The critical coupling of a well with an algebraic tail in three dimensions

(a) A particle in three dimensions has H = p² − λv, with ħ = 1, v = y²(3 − y) and y = 1/(1 + r²). Enclose the coupling λ₁ above which it has a negative level with angular momentum ℓ = 1.
(b) As in (a), with ℓ = 2.

Bounds are rounded outwards (lower ones down, upper ones up). Gaps and percentages come from the rounded numbers as printed.

(a) Writing ψ = rYf(r), with Y a spherical harmonic, makes f a radial function in 5 dimensions, with ∇²f = f″ + 4f′/r and weight r⁴. Below, f, g, h and both sides of the rule for −∇² carry an unwritten factor y^(3/2), which gives the zero-energy decay. Let G invert f ↦ −∇²f; here −∇² takes yⁿ to (4n + 6)[(n + 5/2)yⁿ⁺² − nyⁿ⁺¹]. Then 1/λ₁ is the top eigenvalue of the positive Birman–Schwinger operator K = Gv. The trace of K is ∫rv dr/3 = 5/12, so λ₁ ≥ 12/5 = 2.4.

For f > 0 and g = Kf, −∇²g = vf, so Barta's inequality and the Rayleigh quotient of g give inf f/g ≤ λ₁ ≤ ∫vfg/∫vg². Integrals use ∫yⁿ⁺¹/∫yⁿ = (2n + 1)/(2(n + 3)) with that factor squared and the weight, in units of ∫y².

With f = 1, vf = 3y² − y³ and g = (1/105)h, where h = 19 − 3y.
  (19 − 3y)(f/g − 105/19) = 315y/19 ≥ 0
  ∫vfh = 57 − 14 + 7/8 = 351/8
  ∫vh² = 1083 − 703/2 + 329/8 − 27/16 = 12335/16
So λ₁ ≥ 105/19 > 5.526 and λ₁ ≤ 105·(351/8)/(12335/16) = 14742/2467 < 5.976.

So 5.526 ≤ λ₁ ≤ 5.976, a gap of 7.5% of λ₁ itself. Numerically (uncertified) λ₁ ≈ 5.9703. On the same scale the lower bounds 2.400 and 5.526 miss it by 60% and 7.4%, and the upper by 0.095%.

(b) Writing ψ = r²Yf(r), with Y a spherical harmonic, makes f a radial function in 7 dimensions, with ∇²f = f″ + 6f′/r and weight r⁶. Below, f, g, h and both sides of the rule for −∇² carry an unwritten factor y^(5/2), which gives the zero-energy decay. Let G invert f ↦ −∇²f; here −∇² takes yⁿ to (4n + 10)[(n + 7/2)yⁿ⁺² − nyⁿ⁺¹]. The trace of K is ∫rv dr/5 = 1/4, so λ₁ ≥ 4.

Integrals use ∫yⁿ⁺¹/∫yⁿ = (2n + 3)/(2(n + 5)) with that factor squared and the weight, in units of ∫y².

With f = 1, vf = 3y² − y³ and g = (1/63)h, where h = 5 − y.
  (5 − y)(f/g − 63/5) = 63y/5 ≥ 0
  ∫vfh = 15 − 4 + 9/32 = 361/32
  ∫vh² = 75 − 55/2 + 117/32 − 11/64 = 3263/64
So λ₁ ≥ 63/5 = 12.6 and λ₁ ≤ 63·(361/32)/(3263/64) = 45486/3263 < 13.94.

So 12.60 ≤ λ₁ ≤ 13.94, a gap of 9.6% of λ₁ itself. Numerically (uncertified) λ₁ ≈ 13.914. On the same scale the lower bounds 4.00 and 12.60 miss it by 71% and 9.4%, and the upper by 0.19%.